Cutting a C₂₄H₁₈ anion with four hexagons into fragments: lower bounds in the Hubbard model

The neutral parent is C₂₄H₁₈, with the SMILES C=Cc1cccc2c1ccc1cccc(C=Cc3ccccc3)c12. Its 24 carbons, numbered in that order, have one π orbital each, and the 27 bonds are 1–2–…–23, 3–8, 7–24, 11–24, 15–24 and 18–23. The Hamiltonian is H = −t Σ hᵢⱼ + U Σ nᵢ↑nᵢ↓, where hᵢⱼ = Σσ (c†ᵢσ cⱼσ + h.c.) hops along a bond. Here t = 1 and U = 3, so energies are in units of t.

We bound E₀, the lowest energy of this finite lattice model with 25 π electrons, using interacting pieces of at most six atoms.

Bounds are rounded outwards (lower ones down, upper ones up, after a tiny safety margin that can shift even round values), unless marked “about”. Gaps and percentages come from the printed numbers.

From above, the best determinant found gives −13.597 and a matrix-product state of bond dimension 300 gives E₀ ≤ −16.362, with a hopping energy of −28.9. For a lower bound, put xᵢ = nᵢ − 1 and qᵢ = xᵢ²/2. Since Σxᵢ = 1, the on-site terms equal 3Σqᵢ + 1.5, and any multiple μ(Σxᵢ − 1) can be subtracted. If H is cut into pieces, E₀ is at least the sum of their lowest eigenvalues, each taken over all electron numbers N and spins S (Anderson's bound).

Start with the bonds. Each term is shared equally among those of the 27 pieces that contain it. Here μ = 2.4, which leaves a constant of 3.9. Like pieces share a row.

piece | how many | N, S | energy ≥
−h₁₂ + 3q₁ + 1.5q₂ − 2.4x₁ − 1.2x₂ | 1 | 3, 1/2 | −1.701
−h₂₃ + 1.5q₂ + q₃ − 1.2x₂ − 0.8x₃ | 11 | 2, 0 | −1.492
−h₃₈ + q₃ + q₈ − 0.8(x₃ + x₈) | 5 | 2, 0 | −1.562
−h₄₅ + 1.5(q₄ + q₅) − 1.2(x₄ + x₅) | 10 | 3, 1/2 | −1.451

So E₀ ≥ 3.9 − 1.701 − 11×1.492 − 5×1.562 − 10×1.451 = −36.533. The pieces' ground states disagree: ⟨q₄⟩ is 0.181 in {3, 4} but 0.250 in {4, 5} (the symmetry-averaged trial state has 0.146). Moving a little of a term to the piece where it contributes the higher energy raises the sum.

The next table tunes the shares, then adds a free-electron piece that spans the whole graph (its minimum is −Σ|one-electron levels|), and then lets overlapping pieces trade terms Sᵢ·Sⱼ, xᵢxⱼ and longer hops that cancel in the sum. Each entry has its own tuned μ. A piece that lies inside a larger one is dropped. A linking piece is a bond that those rings miss, with its neighbours if that makes at most six.

pieces | how many | atoms in each | equal | tuned | free piece | trades | gap/hopping energy | seconds
bonds | 27 | 2 | −35.88 | −35.61 | −25.44 | −25.44 | 31% | 5.8
stars (an atom and its neighbours) | 23 | 3–4 | −21.76 | −19.97 | −19.97 | −19.75 | 12% | 12
connected triples | 37 | 3 | −24.08 | −22.58 | −21.36 | −21.01 | 16% | 17
hexagons with linking pieces | 8 | 4–6 | −20.33 | −19.26 | −18.88 | −18.45 | 7.2% | 27
connected sets of four | 59 | 4 | −24.12 | −19.42 | −19.42 | −18.69 | 8.1% | 140
bonds with all their neighbours | 26 | 4–6 | −21.72 | −19.09 | −19.09 | −18.11 | 6.0% | 100

For the bonds with all their neighbours, the three steps remove 49%, 0% and 18% of the equal shares' gap. Without the free piece, the tuned bonds do worse than simply dropping U, which gives about −32.35.

Here is a whole certificate on the hexagons with linking pieces, with the shares from the column “tuned” rounded. Here μ = 0.8, which leaves a constant of 2.3. A piece's slack is its mean in the trial state less its bound.

piece | copies | N, S | energy ≥ | slack
−(h₁₂ + h₂₃) − 0.5h₃₄ − 0.7h₃₈ + 3(q₁ + q₂) + 2.3q₃ + 0.3q₄ + 0.5q₈ − 0.8(x₁ + x₂) − 0.4x₃ − 0.1(x₄ + x₈) | 1 | 6, 0 | −2.569 | 0.293
−0.5h₃₄ − 0.3h₃₈ − (h₄₅ + h₅₆ + h₆₇) − 0.4h₇₈ + 0.7q₃ + 2.7q₄ + 3(q₅ + q₆) + 1.2q₇ + 0.8q₈ − 0.4(x₃ + x₇) − 0.7x₄ − 0.8(x₅ + x₆) − 0.3x₈ | 1 | 6, 0 | −3.372 | 0.426
−0.6h₇₈ − (h₇,₂₄ + h₈₉ + h₉,₁₀ + h₁₀,₁₁) − 0.7h₁₁,₂₄ + 1.8q₇ + 1.7q₈ + 3(q₉ + q₁₀) + 1.6q₁₁ + 1.9q₂₄ − 0.4(x₇ + x₈) − 0.8(x₉ + x₁₀) − 0.5(x₁₁ + x₂₄) | 1 | 6, 0 | −4.510 | 1.060
−(h₁₁,₁₂ + h₁₂,₁₃ + h₁₃,₁₄) − 0.3h₁₁,₂₄ − 0.4h₁₄,₁₅ − 0.2h₁₅,₂₄ + 1.4q₁₁ + 3(q₁₂ + q₁₃) + 2.7q₁₄ + 0.5q₁₅ + 0.6q₂₄ − 0.3(x₁₁ + x₁₅) − 0.8(x₁₂ + x₁₃) − 0.7x₁₄ − 0.2x₂₄ | 1 | 6, 0 | −3.090 | 0.413
−0.6h₁₄,₁₅ − h₁₅,₁₆ − 0.8h₁₅,₂₄ − 0.4h₁₆,₁₇ + 0.3q₁₄ + 2.5q₁₅ + 2.2q₁₆ + 0.2q₁₇ + 0.5q₂₄ − 0.1(x₁₄ + x₂₄) − 0.5x₁₅ − 0.4x₁₆ − 0.3x₁₇ | 1 | 6, 0 | −2.327 | 0.362
−0.1(h₁₆,₁₇ + h₁₇,₁₈) + 0.3q₁₆ + 0.4q₁₇ − 0.1(x₁₆ + x₁₇) | 1 | 3, 1/2 | −0.178 | 0.054
−0.5(h₁₆,₁₇ + h₁₈,₁₉ + h₁₈,₂₃) − 0.9h₁₇,₁₈ + 0.5q₁₆ + 2.4q₁₇ + 2.2q₁₈ + 0.4(q₁₉ + q₂₃) − 0.3(x₁₆ + x₁₈) − 0.4x₁₇ − 0.1(x₁₉ + x₂₃) | 1 | 6, 0 | −1.870 | 0.277
−0.5(h₁₈,₁₉ + h₁₈,₂₃) − (h₁₉,₂₀ + h₂₀,₂₁ + h₂₁,₂₂ + h₂₂,₂₃) + 0.8q₁₈ + 2.6(q₁₉ + q₂₃) + 3(q₂₀ + q₂₁ + q₂₂) − 0.5x₁₈ − 0.7(x₁₉ + x₂₃) − 0.8(x₂₀ + x₂₁ + x₂₂) | 1 | 6, 0 | −3.732 | 0.100

So E₀ ≥ 2.3 − 2.569 − 3.372 − 4.510 − 3.090 − 2.327 − 0.178 − 1.870 − 3.732 = −19.348. The slacks add up to 2.985, which is this certificate's gap up to rounding, and 36% of that lies in the piece on {7, 8, 9, 10, 11, 24}. The best entry in the table of all the cuts gives −18.11 ≤ E₀ ≤ −16.362.